Ground-state bootstrap of coupled anharmonic modes

On the whole of ℝ², with ħ = 1, H = ½(p_x² + p_y²) + V and
  V = 0.5x² + x⁴ + y² + y⁴ + 0.25x²y − 0.1x²y² − 0.5xy.
Bound the ground energy E₀ on both sides.

Bounds, including derived ones, are rounded outwards (lower ones down, upper ones up). Widths, growth factors and percentages come from the printed numbers, and keep two significant digits.

The partial derivatives of V are
  V_x = 4x³ − 0.2xy² + 0.5xy + x − 0.5y
  V_y = −0.2x²y + 4y³ + 0.25x² − 0.5x + 2y
Stationarity, ⟨[H, O]⟩ = 0, gives
  O = xp_x: ⟨p_x²⟩ = 4⟨x⁴⟩ − 0.2⟨x²y²⟩ + 0.5⟨x²y⟩ + ⟨x²⟩ − 0.5⟨xy⟩
  O = yp_y: ⟨p_y²⟩ = −0.2⟨x²y²⟩ + 4⟨y⁴⟩ + 0.25⟨x²y⟩ − 0.5⟨xy⟩ + 2⟨y²⟩
  O = p_x: 4⟨x³⟩ − 0.2⟨xy²⟩ + 0.5⟨xy⟩ + ⟨x⟩ − 0.5⟨y⟩ = 0
  O = p_y: −0.2⟨x²y⟩ + 4⟨y³⟩ + 0.25⟨x²⟩ − 0.5⟨x⟩ + 2⟨y⟩ = 0
So E₀ = ⟨ε⟩, with ε = 3x⁴ − 0.3x²y² + 3y⁴ + 0.625x²y + x² − xy + 2y².

Every state has ⟨O†O⟩ ≥ 0, and the ground state also has ⟨O†[H, O]⟩ ≥ 0, as O cannot lower its energy. For O = ∂_x + W, with a polynomial W, these are ⟨P⟩ ≥ 0 and ⟨N⟩ ≥ 0, where
  P = xV_x + W² − W_x, N = ½V_xx − 2WV_x + 0.5|∇W|², and likewise in the other variables.

From below:
  O = ∂_x + 1.5x − 0.2y: P₁ = 4x⁴ − 0.2x²y² + 0.5x²y + 3.25x² − 1.1xy + 0.04y² − 1.5
  O = ∂_y − 0.2x + 1.8y + 0.1x²: P₂ = 0.01x⁴ − 0.2x²y² + 4y⁴ − 0.04x³ + 0.61x²y + 0.04x² − 1.22xy + 5.24y² − 1.8
  ε − 0.5P₁ − 0.5P₂ = 0.995x⁴ − 0.1x²y² + y⁴ + 0.02x³ + 0.07x²y − 0.645x² + 0.16xy − 0.64y² + 1.65
This equals 1.35 + vᵀGv, where the positive pivots of G's Gaussian elimination show that it is a sum of squares:
  v = (y², xy, x², x, 1), G = [1, 0, −0.18, 0, −0.32; 0, 0.26, 0, 0.035, 0.08; −0.18, 0, 0.995, 0.01, −0.33; 0, 0.035, 0.01, 0.015, 0; −0.32, 0.08, −0.33, 0, 0.3], pivots ≈ 1.0, 0.26, 0.96, 0.010, 0.012
Hence E₀ ≥ 1.35.

From above:
  O = ∂_x + 2.6x: N₃ = −20.8x⁴ + 1.04x²y² − 2.6x²y + 0.8x² + 2.6xy − 0.1y² + 0.25y + 3.88
  O = ∂_y + 2.6y: N₄ = 1.04x²y² − 20.8y⁴ − 1.3x²y − 0.1x² + 2.6xy − 4.4y² + 4.38
  −ε − 0.2N₃ − 0.2N₄ = 1.16x⁴ − 0.116x²y² + 1.16y⁴ + 0.155x²y − 1.14x² − 0.04xy − 1.1y² − 0.05y − 1.652
This equals −2.29 + vᵀGv:
  v = (y², xy, x², y, 1), G = [1.16, 0, −0.08, 0, −0.56; 0, 0.044, 0, 0, −0.02; −0.08, 0, 1.16, 0.0775, −0.57; 0, 0, 0.0775, 0.02, −0.025; −0.56, −0.02, −0.57, −0.025, 0.638], pivots ≈ 1.2, 0.044, 1.2, 0.015, 0.021
Hence E₀ ≤ 2.29.

Give weight 1 to x and y and weight 2 to each momentum. Both conditions, for all O up to a total weight, and stationarity, for products of two such O, form a semidefinite program in the moments. Its least and greatest ⟨H⟩ bound E₀, and its duals are checked exactly. The width between the bounds is relative to the zero-point energy, E₀ − min V ≈ 1.72.

constraints | free moments | lower | upper | width | seconds
⟨V⟩ with position moments only | 14 | −0.0001 | none | — | 0.01
weight 2, without ⟨O†[H, O]⟩ ≥ 0 | 11 | 1.44 | none | — | 0.02
weight 2 (8 operators) | 17 | 1.44 | 2.21 | 0.45 | 0.04
weight 3 (16 operators) | 35 | 1.7175 | 1.744 | 0.015 | 0.1
weight 4 (30 operators) | 52 | 1.7194195 | 1.71972 | 1.7×10⁻⁴ | 0.4
weight 5 (50 operators) | 85 | 1.71942633 | 1.71942660 | 1.6×10⁻⁷ | 2

Trial states give E₀ ≤ 1.7236 (Hartree product) and E₀ ≤ 1.71942635 (44 oscillator states a variable). The bootstrap's upper bound passes the first at weight 4.

With constraints left out at weight 4, each bound's distance from the opposite end of the best interval, [1.71942633, 1.71942635], grows by the factor in brackets:

restriction | lower | upper
momenta appear in no product | 1.7137 (×840) | 2.19 (×1600)
no product of two momenta | 1.719369 (×8.4) | 1.71974 (×1.1)
no O above weight 2 mixes variables | 1.719336 (×13) | 1.7216 (×7.4)
⟨O†[H, O]⟩ ≥ 0 only to weight 3, stationarity kept | 1.7175 (×280) | 1.744 (×84)
⟨O†O⟩ only to weight 3 | 1.7176 (×270) | 1.7257 (×21)

The same constraints bound other means. The further columns are uncertified.

mean of | certified at weight 4 | a loose optimum at weight 2, without ⟨O†[H, O]⟩ ≥ 0 | Hartree product state
x | [−0.00375, −0.00352] | −0.0046 | −0.0019
y | [−0.01486, −0.01474] | −0.016 | −0.015
x² | [0.25956, 0.25996] | 0.34 | 0.26
y² | [0.23595, 0.23614] | 0.29 | 0.23
xy | [0.01523, 0.01535] | 0.030 | 0 within 10⁻⁴
x⁴ | [0.18583, 0.18602] | 0.11 | 0.18
p_x² | [0.98015, 0.98053] | 0.75 | 0.98

The covariance of x and y is in [0.01517, 0.01530], so they are correlated. The variance of x is at least 0.259, so the dipole sum rule makes its polarizability at least 4 × 0.259² ≥ 0.268. A Gaussian with variances 0.25 and 0.23, centred at (0, −0.01), gives E₀ ≤ 1.7386, above the best upper bound by 1.1% of the zero-point energy.